The curvature of the energy in N for the Bose–Hubbard model on an open chain of four sites

The bonds ⟨ij⟩ are 1–2, 2–3, 3–4. N bosons have H = −Σ t(bᵢ†bⱼ + bⱼ†bᵢ) + Σ U nᵢ(nᵢ − 1)/2. With E(N) the lowest eigenvalue, is G = E(N + 1) + E(N − 1) − 2E(N) positive?
  (a) N = 2; t = 1; U = 2
  (b) N = 2; t = 2; U = 3

Bounds are rounded outwards (lower ones down, upper ones up). Percentages come from the rounded numbers as printed.

(a) Take N = 1. Use the symmetric wavefunction ψ of the N positions, labelled by the sites' occupations. A hop from a site with n bosons then carries a factor n. No off-diagonal element is positive, so by Perron–Frobenius some ground state is nonnegative and has every symmetry. Up to the site permutation (1 4)(2 3), the amplitudes (with their weights) are ψ₁ on 1000 (2), ψ₂ on 0100 (2). The weight w counts the configurations that share an amplitude, times N!/Π nᵢ!. H is symmetric for the squared norm Σ wψ², and ⟨H⟩ = Σ wψ(Hψ)/Σ wψ². On the amplitudes, H acts as
  (Hψ)₁ = −ψ₂
  (Hψ)₂ = −ψ₁ − ψ₂
For any positive ψ, the lowest level is a weighted average of the entry-by-entry ratios Hψ/ψ, as the overlap of ψ with that nonnegative ground state shows. So the least ratio is a lower bound (Barta), while ⟨H⟩ is an upper bound. ψ = (13, 21) gives Hψ = (−21, −34), with ratios of about −1.62, −1.62. The least gives E(1) ≥ −34/21 ≥ −1.6191, and ⟨H⟩ = (−546 − 1428)/(338 + 882) = −987/610 ≤ −1.6180.

Take N = 2. The amplitudes (with their weights) are ψ₁ on 2000 (2), ψ₂ on 1100 (4), ψ₃ on 1010 (4), ψ₄ on 1001 (2), ψ₅ on 0200 (2), ψ₆ on 0110 (2). Now
  (Hψ)₁ = 2ψ₁ − 2ψ₂
  (Hψ)₂ = −ψ₁ − ψ₃ − ψ₅
  (Hψ)₃ = −ψ₂ − ψ₄ − ψ₆
  (Hψ)₄ = −2ψ₃
  (Hψ)₅ = −2ψ₂ + 2ψ₅ − 2ψ₆
  (Hψ)₆ = −2ψ₃ − 2ψ₅
ψ = (9, 20, 25, 18, 22, 33) gives Hψ = (−22, −56, −71, −50, −62, −94), with ratios of about −2.44, −2.8, −2.84, −2.78, −2.82, −2.85. The least gives E(2) ≥ −94/33 ≥ −2.8485, and ⟨H⟩ = (−396 − 4480 − 7100 − 1800 − 2728 − 6204)/(162 + 1600 + 2500 + 648 + 968 + 2178) = −5677/2014 ≤ −2.8187.

Take N = 3. The amplitudes (with their weights) are ψ₁ on 3000 (2), ψ₂ on 2100 (6), ψ₃ on 2010 (6), ψ₄ on 2001 (6), ψ₅ on 1200 (6), ψ₆ on 1110 (12), ψ₇ on 1101 (12), ψ₈ on 1020 (6), ψ₉ on 0300 (2), ψ₁₀ on 0210 (6). Now
  (Hψ)₁ = 6ψ₁ − 3ψ₂
  (Hψ)₂ = −ψ₁ + 2ψ₂ − ψ₃ − 2ψ₅
  (Hψ)₃ = −ψ₂ + 2ψ₃ − ψ₄ − 2ψ₆
  (Hψ)₄ = −ψ₃ + 2ψ₄ − 2ψ₇
  (Hψ)₅ = −2ψ₂ + 2ψ₅ − 2ψ₆ − ψ₉
  (Hψ)₆ = −ψ₃ − ψ₅ − ψ₇ − ψ₈ − ψ₁₀
  (Hψ)₇ = −ψ₄ − ψ₆ − ψ₇ − ψ₈
  (Hψ)₈ = −2ψ₆ − 2ψ₇ + 2ψ₈ − ψ₁₀
  (Hψ)₉ = −3ψ₅ + 6ψ₉ − 3ψ₁₀
  (Hψ)₁₀ = −2ψ₆ − ψ₈ − ψ₉
ψ = (4, 10, 16, 13, 18, 33, 28, 27, 15, 30) gives Hψ = (−6, −36, −57, −46, −65, −119, −101, −98, −54, −108), with ratios of about −1.5, −3.6, −3.56, −3.54, −3.61, −3.61, −3.61, −3.63, −3.6, −3.6. The least gives E(3) ≥ −98/27 ≥ −3.6297, and ⟨H⟩ = (−48 − 2160 − 5472 − 3588 − 7020 − 47124 − 33936 − 15876 − 1620 − 19440)/(32 + 600 + 1536 + 1014 + 1944 + 13068 + 9408 + 4374 + 450 + 5400) ≤ −3.6029.

Hence G ≥ −3.6297 − 1.6191 − 2·(−2.8187) = 0.3886 and G ≤ −3.6029 − 1.618 − 2·(−2.8485) = 0.4761, a range of 21% of the uncertified numerical value 0.418. So G > 0, and at any chemical potential μ strictly between −1.1996 and −0.811, E − μN is lower at N = 2 than at 1 or 3.

(b) Take N = 1. Up to the site permutation (1 4)(2 3), the amplitudes (with their weights) are ψ₁ on 1000 (2), ψ₂ on 0100 (2). Now
  (Hψ)₁ = −2ψ₂
  (Hψ)₂ = −2ψ₁ − 2ψ₂
ψ = (13, 21) gives Hψ = (−42, −68), with ratios of about −3.23, −3.24. The least gives E(1) ≥ −68/21 ≥ −3.2381, and ⟨H⟩ = (−1092 − 2856)/(338 + 882) = −987/305 ≤ −3.2360.

Take N = 2. The amplitudes (with their weights) are ψ₁ on 2000 (2), ψ₂ on 1100 (4), ψ₃ on 1010 (4), ψ₄ on 1001 (2), ψ₅ on 0200 (2), ψ₆ on 0110 (2). Now
  (Hψ)₁ = 3ψ₁ − 4ψ₂
  (Hψ)₂ = −2ψ₁ − 2ψ₃ − 2ψ₅
  (Hψ)₃ = −2ψ₂ − 2ψ₄ − 2ψ₆
  (Hψ)₄ = −4ψ₃
  (Hψ)₅ = −4ψ₂ + 3ψ₅ − 4ψ₆
  (Hψ)₆ = −4ψ₃ − 4ψ₅
ψ = (11, 24, 29, 20, 29, 40) gives Hψ = (−63, −138, −168, −116, −169, −232), with ratios of about −5.73, −5.75, −5.79, −5.8, −5.83, −5.8. The least gives E(2) ≥ −169/29 ≥ −5.8276, and ⟨H⟩ = (−1386 − 13248 − 19488 − 4640 − 9802 − 18560)/(242 + 2304 + 3364 + 800 + 1682 + 3200) ≤ −5.7905.

Take N = 3. The amplitudes (with their weights) are ψ₁ on 3000 (2), ψ₂ on 2100 (6), ψ₃ on 2010 (6), ψ₄ on 2001 (6), ψ₅ on 1200 (6), ψ₆ on 1110 (12), ψ₇ on 1101 (12), ψ₈ on 1020 (6), ψ₉ on 0300 (2), ψ₁₀ on 0210 (6). Now
  (Hψ)₁ = 9ψ₁ − 6ψ₂
  (Hψ)₂ = −2ψ₁ + 3ψ₂ − 2ψ₃ − 4ψ₅
  (Hψ)₃ = −2ψ₂ + 3ψ₃ − 2ψ₄ − 4ψ₆
  (Hψ)₄ = −2ψ₃ + 3ψ₄ − 4ψ₇
  (Hψ)₅ = −4ψ₂ + 3ψ₅ − 4ψ₆ − 2ψ₉
  (Hψ)₆ = −2ψ₃ − 2ψ₅ − 2ψ₇ − 2ψ₈ − 2ψ₁₀
  (Hψ)₇ = −2ψ₄ − 2ψ₆ − 2ψ₇ − 2ψ₈
  (Hψ)₈ = −4ψ₆ − 4ψ₇ + 3ψ₈ − 2ψ₁₀
  (Hψ)₉ = −6ψ₅ + 9ψ₉ − 6ψ₁₀
  (Hψ)₁₀ = −4ψ₆ − 2ψ₈ − 2ψ₉ − ψ₁₀
ψ = (4, 11, 16, 12, 19, 30, 24, 26, 18, 31) gives Hψ = (−30, −83, −118, −92, −143, −232, −184, −200, −138, −239), with ratios of about −7.5, −7.55, −7.375, −7.67, −7.53, −7.73, −7.67, −7.69, −7.67, −7.71. The least gives E(3) ≥ −116/15 ≥ −7.7334, and ⟨H⟩ = (−240 − 5478 − 11328 − 6624 − 16302 − 83520 − 52992 − 31200 − 4968 − 44454)/(32 + 726 + 1536 + 864 + 2166 + 10800 + 6912 + 4056 + 648 + 5766) ≤ −7.6734.

Hence G ≥ −7.7334 − 3.2381 − 2·(−5.7905) = 0.6095 and G ≤ −7.6734 − 3.236 − 2·(−5.8276) = 0.7458, a range of 20% of the numerical value 0.671. So G > 0, and at any chemical potential μ strictly between −2.5524 and −1.9429, E − μN is lower at N = 2 than at 1 or 3.